Choosing moments to bound the energy of a seven-site cluster with 10 bonds in the extended Hubbard model

The seven sites have one orbital each, and the 10 bonds are 1–2–…–7, 1–5, 1–7, 3–7 and 4–7. The Hamiltonian is H = −t Σ hᵢⱼ + U Σ nᵢ↑nᵢ↓ + V Σ (nᵢ − 1)(nⱼ − 1), where hᵢⱼ = Σσ (c†ᵢσ cⱼσ + h.c.) hops along a bond. Here t = 1, U = 12 and V = 2 on the bonds, so energies are in units of t.

E₀ is the lowest energy of this finite lattice model with four electrons. Which of 10 families of constraints raise a lower bound on it most cheaply?

Bounds are rounded outwards (lower ones down, upper ones up). Unless stated otherwise, gaps and percentages come from the printed numbers.

The one-electron levels are −2.981, −1, −0.706, 0, 0.442, 1.669 and 2.576, so four free electrons close a shell below a gap of 0.294, at a total of −7.96. With the interaction, the best determinant found, with Sᶻ = 1, gives E₀ ≤ −3.439, and a Lanczos vector of spin 1 over 441 determinants gives E₀ ≤ −4.215. Their difference, 0.776, serves as the correlation energy.

A ground state makes the matrix ⟨A†B⟩ positive semidefinite for A, B in any list of operators, and has ⟨A†(Σnᵢ − 4)⟩ = 0, so the least ⟨H⟩ under these conditions is a lower bound. The first list has 1, cᵢσ, nᵢ, nᵢ↑nᵢ↓, cᵢ↑cᵢ↓, the spins Sᵢ and their adjoints. Averaging over spin rotations leaves 161 unknown moments, and the bound is −8.136. No state has the optimal moments found. They make site 3 empty, single and double with probabilities p₀ = 0.003, p₁ = 0.997 and p₂ = 0.000, for which Cauchy–Schwarz limits √(⟨h₂₃⟩² + ⟨h₃₄⟩² + ⟨h₃₇⟩²) to √(8p₁)(√p₀ + √p₂) = 0.15, yet they have √(0.898² + 1.073² + 1.068²) = 1.76.

At site 1 the equations of motion are
  [c₁↑, H] = −c₂↑ − c₅↑ − c₇↑ + 12n₁↓c₁↑ + φc₁↑,
  [n₁↓c₁↑, H] = 12n₁↓c₁↑ + φn₁↓c₁↑ − (n₁↓c₂↑ − S⁻₁c₂↓ + c†₂↓c₁↑c₁↓) − (n₁↓c₅↑ − S⁻₁c₅↓ + c†₅↓c₁↑c₁↓) − (n₁↓c₇↑ − S⁻₁c₇↓ + c†₇↓c₁↑c₁↓),
where φ = 2(n₂ − 1) + 2(n₅ − 1) + 2(n₇ − 1) is the potential of the other sites.
They suggest some of these 10 candidates, each taken together with adjoints, spin-rotated images and i ↔ j:
- Hubbard operators: nᵢ↓cᵢ↑ on the 7 sites
- bond hops: c†ᵢσ cⱼσ′ on the 10 bonds
- bond pairs: cᵢσ cⱼσ′ on the 10 bonds
- spin-dressed electrons: Sᶻᵢcⱼ↑ + S⁻ᵢcⱼ↓ on the 10 bonds
- pair-dressed holes: c†ⱼ↓cᵢ↑cᵢ↓ on the 10 bonds
- exchange operators: Sᵢ·Sⱼ on the 10 bonds
- spin-dressed Hubbard operators: Sᶻᵢ(nⱼ↓ − ½)cⱼ↑ + S⁻ᵢ(nⱼ↑ − ½)cⱼ↓ on the 10 bonds
- distant spin dressings: Sᶻᵢcₖ↑ + S⁻ᵢcₖ↓ on the 10 pairs i, k two bonds apart
- distant charge dressings: nᵢcₖ↑ on the 10 pairs i, k two bonds apart
- two-site density matrices: ρ ⪰ 0 on the 10 bonds

Each round tries every candidate left. The table gives the share of the remaining gap that it closes, and in brackets the moments that it adds. Of those that close at least 2% and a third of the round's largest share, the best per added moment is kept. A row ends when its family is kept. We stop after six rounds. Figures for sets whose bounds aren't printed use unrounded values.

candidate | round 1 | round 2 | round 3 | round 4 | round 5 | round 6
Hubbard operators | 21% (63)
bond hops | 47% (316) | 40% (296) | 33% (296) | 16% (240)
bond pairs | 13% (160) | 6% (140) | 1% (140) | 0% (140) | 7% (81) | 4% (81)
spin-dressed electrons | 0% (290) | 17% (354) | 15% (354) | 33% (616) | 32% (559)
pair-dressed holes | 15% (260) | 4% (340) | 1% (340) | 6% (602) | 4% (559) | 12% (722)
exchange operators | 0.3% (142) | 0% (142) | 0% (142) | <0.1% (142) | 2% (232) | 4% (142)
spin-dressed Hubbard operators | 0% (358) | 9% (354) | 10% (354) | 18% (663) | 17% (646) | 10% (687)
distant spin dressings | <0.1% (291) | 14% (343) | 10% (343) | 15% (548) | 17% (501) | 21% (564)
distant charge dressings | 23% (283) | 56% (335) | 45% (335)
two-site density matrices | 15% (30) | 21% (0)

round | added | moments | largest block | seconds for the kept set | E₀ ≥ | gap/correlation energy
1 | Hubbard operators | 224 | 14 | 0.05 | −7.311 | 399%
2 | two-site density matrices | 224 | 14 | 0.1 | −6.654 | 314%
3 | distant charge dressings | 559 | 34 | 0.5 | −5.566 | 174%
4 | bond hops | 799 | 34 | 0.7 | −5.344 | 145%
5 | spin-dressed electrons | 1358 | 54 | 1.7 | −4.979 | 98%
6 | distant spin dressings | 1922 | 74 | 3.9 | −4.821 | 78%

The spin-dressed electrons work together with the Hubbard operators: they raise the bound by under 0.001 in round 1, but by 0.541 in round 2. Once the Hubbard operators are in, the gain from pair-dressed holes falls from 0.606 to 0.115. Leaving one family out of the final set multiplies its gap by 2.4 (Hubbard operators), 1.02 (two-site density matrices), 2.00 (distant charge dressings), 1.22 (bond hops), 1.55 (spin-dressed electrons) and 1.26 (distant spin dressings).

Here are some uncertified moments of the optima found, beside the trial state's. Spin correlations are left out where the energy needn't fix them yet.

moment | round 1 | round 2 | round 6 | trial state
⟨n₁⟩ | 0.640 | 0.530 | 0.591 | 0.564
⟨n₂⟩ | 0.515 | 0.492 | 0.516 | 0.518
⟨n₃⟩ | 0.681 | 0.738 | 0.620 | 0.648
⟨n₄⟩ | 0.477 | 0.612 | 0.520 | 0.531
⟨n₅⟩ | 0.631 | 0.555 | 0.656 | 0.694
⟨n₆⟩ | 0.433 | 0.475 | 0.400 | 0.302
⟨n₇⟩ | 0.624 | 0.597 | 0.698 | 0.744
⟨n₁↑n₁↓⟩ | 0.007 | 0.006 | 0.007 | 0.005
⟨n₂↑n₂↓⟩ | 0.002 | 0.002 | 0.002 | 0.001
⟨n₃↑n₃↓⟩ | 0.007 | 0.010 | 0.009 | 0.011
⟨n₄↑n₄↓⟩ | 0.007 | 0.011 | 0.007 | 0.008
⟨n₅↑n₅↓⟩ | 0.008 | 0.006 | 0.009 | 0.005
⟨n₆↑n₆↓⟩ | 0.002 | 0.002 | 0.002 | 0.002
⟨n₇↑n₇↓⟩ | 0.033 | 0.024 | 0.023 | 0.027
⟨h₁₂⟩ | 0.845 | 0.688 | 0.732 | 0.813
⟨h₁₅⟩ | 0.847 | 0.704 | 0.521 | 0.473
⟨h₁₇⟩ | 0.399 | 0.503 | 0.405 | 0.224
⟨h₂₃⟩ | 0.758 | 0.762 | 0.566 | 0.423
⟨h₃₄⟩ | 0.739 | 0.845 | 0.746 | 0.804
⟨h₃₇⟩ | 0.866 | 0.755 | 0.676 | 0.787
⟨h₄₅⟩ | 0.365 | 0.365 | 0.457 | 0.363
⟨S₁·S₂⟩ | – | – | −0.045 | −0.005
⟨S₁·S₅⟩ | – | – | −0.101 | 0.019
⟨S₁·S₇⟩ | – | – | −0.041 | −0.007
⟨S₂·S₃⟩ | – | – | −0.060 | 0.015
⟨S₃·S₄⟩ | – | – | −0.083 | −0.075
⟨S₃·S₇⟩ | – | – | −0.168 | −0.230

With the multipliers checked in interval arithmetic, the families kept give −4.821 ≤ E₀ ≤ −4.215. For other values of V, here is the bracket with the first list and Hubbard operators, and the share of it that one more family closes.

V | 0 | 1.5 | 3 | 6 | 12
E₀ ≤ | −5.870 | −4.514 | −3.867 | −7.486 | −24.592
E₀ ≥ | −6.950 | −7.165 | −7.737 | −13.954 | −41.912
bond hops | 10% | 38% | 46% | 48% | 7%
bond pairs | 0.3% | 7% | 6% | 47% | 94%
spin-dressed electrons | 56% | 21% | 12% | 7% | 2%
pair-dressed holes | 9% | 5% | 3% | 7% | 2%
exchange operators | 0% | 0% | 0% | 0% | 0%
spin-dressed Hubbard operators | 38% | 12% | 4% | 3% | 1%
distant spin dressings | 33% | 16% | 10% | 3% | 0.3%
distant charge dressings | 12% | 54% | 60% | 64% | 35%
two-site density matrices | 12% | 21% | 23% | 61% | 95%